Order of two Bloch levels at Z in a tetragonal lattice with space group P4̄b2

A particle in the infinite continuum has H = −∇² + V, with

V = 0.2 C₁ − 0.1 C₂ + 0.1 C₃
C₁ = cos z
C₂ = cos 2x sin z − cos 2y sin z
C₃ = sin 2x sin y − sin x sin 2y

The coordinates are the phases bᵢ·r of the cell's reciprocal basis, so ∇² = ∂x² + ∂y² + 0.75∂z², with energies in units of ħ²b₁²/2m. Reciprocal vectors G = (h, j, l) have integer entries, and |G|² = h² + j² + 0.75l².

At Bloch vector k = (0, 0, 1/2), sector A is even under (x, y, z) → (−x + π, y + π, z) and (−y + π, −x + π, −z). Sector B is even under (−x + π, y + π, z), and odd under (−y + π, −x + π, −z). Bound their lowest levels, E_A and E_B, and Δ = E_B − E_A.

Bounds are rounded outwards (lower ones down, upper ones up). Percentages, and bounds on Δ for this V, come from the printed numbers.

Term by term V ≥ −(0.2×1 + 0.1×2 + 0.1×2) = −0.6, and subdividing the cell proves V ≥ v = −0.356.

Sector A has symmetrized waves of kinetic energy 0.1875, 1.6875, 2.1875, …, of which eight are needed.

function | kinetic energy t | mean square
f₁ = cos(z/2) | 0.1875 | 1/2
f₂ = cos(3z/2) | 1.6875 | 1/2
f₃ = cos 2x sin(z/2) − cos 2y sin(z/2) | 4.1875 | 1/2
f₄ = cos(5z/2) | 4.6875 | 1/2
f₅ = sin 2x sin y cos(z/2) − sin x sin 2y cos(z/2) | 5.1875 | 1/4
f₆ = cos 2x sin(3z/2) − cos 2y sin(3z/2) | 5.6875 | 1/2
f₇ = sin 2x sin y cos(3z/2) − sin x sin 2y cos(3z/2) | 6.6875 | 1/4
f₈ = cos 2x sin(5z/2) − cos 2y sin(5z/2) | 8.6875 | 1/2

C₁f₁ = (1/2) f₁ + (1/2) f₂
C₂f₁ = (1/2) f₃ + (1/2) f₆
C₃f₁ = f₅
Vf₁ = 0.1 f₁ + 0.1 f₂ − 0.05 f₃ + 0.1 f₅ − 0.05 f₆
C₁f₂ = (1/2) f₁ + (1/2) f₄
C₂f₂ = −(1/2) f₃ + (1/2) f₈
C₃f₂ = f₇
Vf₂ = 0.1 f₁ + 0.05 f₃ + 0.1 f₄ + 0.1 f₇ − 0.05 f₈

So f₁ has energy θ = 0.1875 + 0.1 = 0.2875, and squared couplings (after normalization) w₂ = 0.1² = 0.01, w₃ = 0.05² = 0.0025, w₅ = 0.1²/2 = 0.005 and w₆ = 0.05² = 0.0025. Orthogonal to f₁ and f₂, H ≥ t + v ≥ 2.1875 − 0.356 = 1.8315. So E = 0.2779 is a lower bound if the Schur complement of H − E on f₁ and f₂ is nonnegative. Each other function lowers that by at most the product of its couplings over t + v − E, which leaves 1/2 × [[a, b], [b, c]], with
a = 0.0096 − 0.0025/3.5536 − 0.005/4.5536 − 0.0025/5.0536 ≥ 0.0073
c = 1.4096 − 0.0025/3.5536 − 0.01/4.0536 − 0.005/6.0536 − 0.0025/8.0536 ≥ 1.40529
|b| = |0.1 + 0.0025/3.5536| ≤ 0.10071
As a > 0 and ac ≥ b², E_A ≥ 0.2779. From above, f₁ + u f₂ has energy (0.2875 + 0.2 u + 1.6875 u²)/(1 + u²), and u = −0.071 gives E_A ≤ 0.2804.

Sector B starts at t = 0.1875, 1.6875, 2.1875, …, of which eight are needed.

function | t | mean square
g₁ = sin(z/2) | 0.1875 | 1/2
g₂ = sin(3z/2) | 1.6875 | 1/2
g₃ = cos 2x cos(z/2) − cos 2y cos(z/2) | 4.1875 | 1/2
g₄ = sin(5z/2) | 4.6875 | 1/2
g₅ = sin 2x sin y sin(z/2) − sin x sin 2y sin(z/2) | 5.1875 | 1/4
g₆ = cos 2x cos(3z/2) − cos 2y cos(3z/2) | 5.6875 | 1/2
g₇ = sin 2x sin y sin(3z/2) − sin x sin 2y sin(3z/2) | 6.6875 | 1/4
g₈ = cos 2x cos(5z/2) − cos 2y cos(5z/2) | 8.6875 | 1/2

C₁g₁ = −(1/2) g₁ + (1/2) g₂
C₂g₁ = (1/2) g₃ − (1/2) g₆
C₃g₁ = g₅
Vg₁ = −0.1 g₁ + 0.1 g₂ − 0.05 g₃ + 0.1 g₅ + 0.05 g₆
C₁g₂ = (1/2) g₁ + (1/2) g₄
C₂g₂ = (1/2) g₃ − (1/2) g₈
C₃g₂ = g₇
Vg₂ = 0.1 g₁ − 0.05 g₃ + 0.1 g₄ + 0.1 g₇ + 0.05 g₈

Here θ = 0.1875 − 0.1 = 0.0875, and w₂ = 0.1² = 0.01, w₃ = 0.05² = 0.0025, w₅ = 0.1²/2 = 0.005 and w₆ = 0.05² = 0.0025. Keeping g₁ and g₂, with E = 0.0791 below 2.1875 − 0.356:
a = 0.0084 − 0.0025/3.7524 − 0.005/4.7524 − 0.0025/5.2524 ≥ 0.0062
c = 1.6084 − 0.0025/3.7524 − 0.01/4.2524 − 0.005/6.2524 − 0.0025/8.2524 ≥ 1.60427
|b| = |0.1 − 0.0025/3.7524| ≤ 0.09934
As a > 0 and ac ≥ b², E_B ≥ 0.0791. From above, g₁ + u g₂ has energy (0.0875 + 0.2 u + 1.6875 u²)/(1 + u²), and u = −0.062 gives E_B ≤ 0.0813.

So far −0.2013 ≤ Δ ≤ −0.1966, which already puts B lower. Now let P project on a sector's n functions of least kinetic energy, listed above or not. Ritz's upper bound ignores the rest. Schur's lower bound keeps the couplings to them, but lowers V to −0.356 among them. Aronszajn's lowers W = V + 0.356 ≥ 0 to WP(PWP)⁻¹PW, and also bounds the second level, which Temple's inequality needs.

sector | n | Ritz (upper) | Schur | Aronszajn | Temple | (upper − best lower)/splitting | time
A | 1 | 0.288 | 0.275 | 0.276 | 0.268 | 6.0% | 5 ms
A | 3 | 0.2804 | 0.2779 | 0.2780 | 0.2730 | 1.2% | 5 ms
A | 7 | 0.2797 | 0.2780 | 0.2780 | 0.2744 | 0.85% | 5 ms
A | 17 | 0.27819665 | 0.27819631 | 0.27819631 | 0.27819363 | 0.00017% | 6 ms
B | 1 | 0.0875 | 0.0773 | 0.0777 | 0.0719 | 4.9% | 5 ms
B | 3 | 0.0813 | 0.0791 | 0.0791 | 0.0752 | 1.1% | 4 ms
B | 7 | 0.0808 | 0.0791 | 0.0792 | 0.0760 | 0.80% | 5 ms
B | 17 | 0.07928027 | 0.07928000 | 0.07928000 | 0.07927806 | 0.00014% | 5 ms

Hence −0.19891665 ≤ Δ ≤ −0.19891604, and B is lower. Among all the levels at this k (uncertified), E_A is band 2 and E_B is band 1.

First-order perturbation theory gives Δ = −0.2. Second order gives 0.2875 − 0.01/1.5 − 0.0025/4 − 0.005/5 − 0.0025/5.5 ≈ 0.278754 for A, which is provably too high, by about 0.28% of |Δ|. For B it gives 0.0875 − 0.01/1.5 − 0.0025/4 − 0.005/5 − 0.0025/5.5 ≈ 0.078754, which is provably too low, by about 0.26% of |Δ|.

With λV in place of V, second order predicts Δ ≈ −0.2 λ.

λ | predicted | certified Δ
−1 | 0.200 | [0.198, 0.199]
0.25 | −0.0500 | [−0.0500, −0.0499]
0.5 | −0.100 | [−0.0999, −0.0998]
1 | −0.200 | [−0.199, −0.198]
2 | −0.400 | [−0.392, −0.391]
4 | −0.800 | [−0.737, −0.736]